23 free fermions in a dodecomino

· · A B ·
C D E F G
H I J K ·
· L · · ·

A to L are unit squares. Spinless fermions fill the lowest 23 levels λₙ of the continuum −∇² in their union, which has hard walls. Bound each level and the total energy. Which particle numbers close a shell?

Bounds, including those on the gaps between levels, are rounded outwards (lower ones down, upper ones up). Gaps and percentages come from the printed bounds.

With area 12, the Li–Yau bound on the sum is 2π×23²/12 ≥ 276.9. Cutting the region into rectangles, and freeing each side that isn't entirely wall, lowers every level. A rectangle's levels are π² times the sum of (half-waves/length)² along x and y:

piece | size | hard on | levels/π²
ABEFJK | 2×3 | bottom, top | 0 + (1/3)² = 1/9; (1/2)² + (1/3)² = 13/36; 0 + (2/3)² = 4/9; (1/2)² + (2/3)² = 25/36; 0 + 1 = 1; 1 + (1/3)² = 10/9; (1/2)² + 1 = 5/4; 1 + (2/3)² = 13/9; 0 + (4/3)² = 16/9; 1 + 1 = 2; (1/2)² + (4/3)² = 73/36; (3/2)² + (1/3)² = 85/36; (3/2)² + (2/3)² = 97/36; too high: 0 + (5/3)² = 25/9
CDHI | 2×2 | left, top | (1/4)² + (1/4)² = 1/8; (1/4)² + (3/4)² = 5/8; (3/4)² + (1/4)² = 5/8; (3/4)² + (3/4)² = 9/8; (1/4)² + (5/4)² = 13/8; (5/4)² + (1/4)² = 13/8; (3/4)² + (5/4)² = 17/8; (5/4)² + (3/4)² = 17/8; too high: (1/4)² + (7/4)² = 25/8
G | 1×1 | right, bottom, top | (1/2)² + 1 = 5/4; too high: (3/2)² + 1 = 13/4
L | 1×1 | left, right, bottom | 1 + (1/2)² = 5/4; too high: 1 + (3/2)² = 13/4

Hard partitions raise every level:

piece | size | levels/π²
ABEFJK | 2×3 | (1/2)² + (1/3)² = 13/36; (1/2)² + (2/3)² = 25/36; 1 + (1/3)² = 10/9; (1/2)² + 1 = 5/4; 1 + (2/3)² = 13/9; 1 + 1 = 2; (1/2)² + (4/3)² = 73/36; (3/2)² + (1/3)² = 85/36; (3/2)² + (2/3)² = 97/36; 1 + (4/3)² = 25/9; (1/2)² + (5/3)² = 109/36; (3/2)² + 1 = 13/4; 1 + (5/3)² = 34/9; too high: (3/2)² + (4/3)² = 145/36
CDHI | 2×2 | (1/2)² + (1/2)² = 1/2; (1/2)² + 1 = 5/4; 1 + (1/2)² = 5/4; 1 + 1 = 2; (1/2)² + (3/2)² = 5/2; (3/2)² + (1/2)² = 5/2; 1 + (3/2)² = 13/4; (3/2)² + 1 = 13/4; too high: (1/2)² + 2² = 17/4
G, L | 1×1 | 1 + 1 = 2; too high: 1 + 2² = 5

Crouzeix–Raviart levels μₙ on triangles of diameter at most h give 1/λₙ ≤ 1/μₙ + (0.1893h)² (Liu). This proves λ₂₅ ≥ 34, which lets the Lehmann–Goerisch method turn 24 piecewise polynomial Ritz functions into lower bounds. Level by level, there are four lower bounds and two upper ones:

n | ≥ cut | ≥ enclosing 5×4 box | ≥ Liu | ≥ Lehmann | ≤ Ritz | ≤ partitioned
1 | 1.09 | 1.01 | 2.35 | 2.36371 | 2.36372 | 3.57
2 | 1.23 | 2.19 | 3.87 | 3.89476 | 3.89478 | 4.94
3 | 3.56 | 2.86 | 6.27 | 6.30083 | 6.30084 | 6.86
4 | 4.38 | 4.04 | 7.33 | 7.38293 | 7.38296 | 10.97
5 | 6.16 | 4.16 | 8.84 | 8.92469 | 8.92473 | 12.34
6 | 6.16 | 5.94 | 10.28 | 10.35642 | 10.35645 | 12.34
7 | 6.85 | 6.02 | 11.74 | 11.81281 | 11.81283 | 12.34
8 | 9.86 | 6.93 | 12.93 | 13.01997 | 13.02000 | 14.26
9 | 10.96 | 7.13 | 14.31 | 14.42298 | 14.42301 | 19.74
10 | 11.10 | 8.78 | 14.52 | 14.63408 | 14.63411 | 19.74
11 | 12.33 | 9.10 | 16.11 | 16.22917 | 16.22920 | 19.74
12 | 12.33 | 10.26 | 17.80 | 17.95575 | 17.95578 | 19.74
13 | 12.33 | 10.48 | 19.28 | 19.47220 | 19.47224 | 20.02
14 | 14.25 | 11.44 | 19.60 | 19.73920 | 19.73921 | 23.31
15 | 16.03 | 11.86 | 21.63 | 21.87312 | 21.87321 | 24.68
16 | 16.03 | 12.33 | 22.41 | 22.65815 | 22.65824 | 24.68
17 | 17.54 | 13.42 | 24.01 | 24.28610 | 24.28627 | 26.60
18 | 19.73 | 14.82 | 24.91 | 25.22636 | 25.22660 | 27.42
19 | 20.01 | 15.42 | 26.57 | 26.90677 | 26.90719 | 29.89
20 | 20.97 | 15.81 | 27.74 | 28.07883 | 28.07937 | 32.08
21 | 20.97 | 16.18 | 28.47 | 28.84152 | 28.84203 | 32.08
22 | 23.30 | 16.67 | 29.31 | 29.70570 | 29.70625 | 32.08
23 | 26.59 | 17.00 | 31.53 | 31.97009 | 31.97335 | 37.29

Below, bracketing sums the cut and partitioned columns, and the finer Liu row and the last row sum theirs. The other rows are separate runs. Rows with a polynomial degree use Lehmann–Goerisch and Ritz, on meshes that are plain or graded towards the re-entrant corners. Liu's totals are compared with the last upper bound.

method | size | total ≥ | total ≤ | gap/upper | time
bracketing | 4 and 4 pieces | 293 | 467 | 37% | –
Liu, h = 0.35 | 540 edges | 352.7 | – | 13% | 90 ms
Liu, h = 0.088 | 9072 edges | 401.8 | – | 1.0% | 1.6 s
degree 2 | 157 functions | no bound, as Ritz value 24 is 35.41 | 426.3 | – | 10 ms
degree 3 | 379 functions | 396 | 408 | 2.9% | 50 ms
degree 3, graded | 889 functions | 401.8 | 406.7 | 1.2% | 0.1 s
degree 5, graded | 4011 functions | 406.0561 | 406.0624 | 0.0016% | 0.4 s

With λ₂₄ ≥ 32.64757, the lower bounds' mean spacing is 1.32. The widest proved gaps follow two particles (at least 2.40, or 1.8 spacings), 22 particles (at least 2.26, or 1.7 spacings) and 14 particles (at least 2.13, or 1.6 spacings). Even the narrowest, after nine particles, is at least 0.21, so all 23 levels are simple.